A moment bootstrap for the infinite-U Hubbard model on the square lattice at n = 1/3

Spin-½ electrons move on an infinite two-dimensional lattice, and the operators c are projected so that no site is doubly occupied. The bond vectors, in the lattice basis, are (1,0), (0,1). Each site has four bonds.

  H = −Σ_bonds t T_ij,

with T_ij = Σ_σ (c†_iσ c_jσ + h.c.) and n_i = n_i↑ + n_i↓. Here t = 1. There are n = 1/3 electrons per site, and e is the ground-state energy per site. Which families of operators raise the lower bound on e most?

Bounds on e are rounded outwards (lower ones down, upper ones up). Gaps and percentages come from the rounded bounds.

For any operators O_a, the matrix ⟨O_a† O_b⟩ is positive semidefinite. The expectation values (moments) of a ground state averaged over the symmetries of H obey this. So the least energy of all symmetric moments that do, and that have the given density, is a lower bound, which a sum of squares certifies. Sites are named by position, so 10 is the site at (1,0). The equation of motion
  [c↑(11), H] = −[c↑(01) + c↑(10) + c↑(12) + c↑(21)] + 0.5 n(11) [c↑(01) + c↑(10) + c↑(12) + c↑(21)] − (S(11)·σ [c(01) + c(10) + c(12) + c(21)])↑
suggests which O to try, with S_i the spin at i and σ the Pauli matrices.

Positive density matrices on single bonds, kept throughout, give e ≥ −1.3334. At that optimum the amplitudes g = ⟨c†_i↑ c_j↑⟩ around a site have Σg² = 4 × 0.1667² ≈ 0.111, within Pauli's limit ⟨n↑⟩(1 − ⟨n↑⟩) = 0.167 × 0.833 ≈ 0.139. Operators are taken from windows: those of radius 0 to 6, counted in bonds, around the site 00 hold 1, 5, 13, 25, 41, 61 and 85 sites. Taking as O every c_i and c†_i in the largest window gives −0.9712. That optimum has Σg² = 4 × 0.121² ≈ 0.059. The site is empty, spin up or spin down with probabilities 0.667, 0.1665 and 0.1665, and Cauchy–Schwarz limits Σg² to 0.667 × 0.1665 ≈ 0.111. With windows of radius 0, 1, 2, 3, 5 and 6 this bound is −1.3334, −1.3334, −1.0350, −1.0067, −0.9769 and −0.9712.

Upper bounds come from trial states. Uncorrelated sites, filled at random, have energy 0. A Fermi sea with one fixed spin direction on each site (a net spin of 0.17 per site) gives e ≤ −0.7500. Separate strips holding 7/8 of the bonds, in matrix-product states of bond dimension 120, give e ≤ −0.7708. A gap is the distance from a lower bound to −0.7708, relative to the energy 0.7708 gained over the uncorrelated sites.

Each round now tries every remaining family and keeps the best. One-site operators fill the window of radius 3, and the others that of radius 2, which has 16 bonds. Here a pair i, j is a bond; a triple i, j, k is any three connected sites; l is two bonds from i; ñ_i = n_i − 2/3. Adjoints and all spin components are included. The 4-site ρ is the density matrix of the sites 00 01 10 11. A ground state also has ⟨[H, O]⟩ = 0, which is tried for number-conserving O of low degree whose equation needs no new moments. Trials above a size limit were skipped. Each entry is the rise of the rounded lower bound, in percent of the distance 0.2004 from −0.9712 to the upper bound, and 0 stands for anything under 0.05.
family | new moments at first | round 1 | round 2 | round 3 | round 4
{n_i, S_i, c†_i c_j} | 99 | 0 | 0.7 | 0.1 | 0
c_i c_j | 24 | 0 | 0.1 | 0 | 0
ñ_i c_j | 104 | 12.1 | 2.5 | kept | kept
S_i c_j | 135 | 27.6 | kept | kept | kept
ñ_i ñ_j | 14 | 0 | 0 | 0 | 0
ñ_i ñ_j c_k | 622 | 0 | 1.2 | 2.1 | kept
ñ_i c_l | 205 | 2.3 | 0.8 | 1.5 | not tried
S_i S_l | 75 | 0 | 0 | 0 | 0
4-site ρ | 24 | 0 | 1.1 | 1.1 | 0.7
⟨[H, O]⟩ = 0 | 0 | no equations | no equations | no equations | no equations
Once S_i c_j is in, the gain from ñ_i ñ_j c_k grows from 0% to 1.2%. Once S_i c_j is in, the gain from 4-site ρ grows from 0% to 1.1%. Most of what ñ_i c_j offered in round 1 is also supplied by S_i c_j.

In the ladder each row adds to those above it. The last columns are some uncertified means at one optimum. Sums and limits use their unrounded values.
added | moments | largest matrix | seconds for this solve alone | lower bound | gap | T_ij | S_i·S_j | Σg² | its Cauchy–Schwarz limit
bonds only | 4 | 2 | <0.1 | −1.3334 | 73% | 0.667 | 0.000 | 0.111 | 0.111
c_i | 51 | 85 | 0.1 | −0.9712 | 26% | 0.486 | −0.012 | 0.059 | 0.111
S_i c_j | 186 | 117 | 0.5 | −0.9159 | 19% | 0.458 | 0.003 | 0.052 | 0.111
ñ_i c_j | 334 | 149 | 1 | −0.9108 | 18% | 0.455 | −0.001 | 0.052 | 0.111
ñ_i ñ_j c_k | 1103 | 251 | 11 | −0.9066 | 18% | 0.453 | −0.004 | 0.051 | 0.111
4-site ρ | 1109 | 251 | 11 | −0.9051 | 17% | 0.453 | −0.004 | 0.051 | 0.111
all the others at once | 1813 | 303 | 22 | −0.9034 | 17% | 0.452 | −0.005 | 0.051 | 0.111

From the bound −0.9051 after round 4, leaving out c_i costs 0.0634; S_i c_j costs 0.0153; ñ_i c_j costs 0.0063; ñ_i ñ_j c_k costs 0.0035; 4-site ρ costs 0.0015.

Result: −0.9034 ≤ e ≤ −0.7708, a gap of 17%. The best mean-field energy found, −0.7500, is too high by 0.0208 to 0.1534.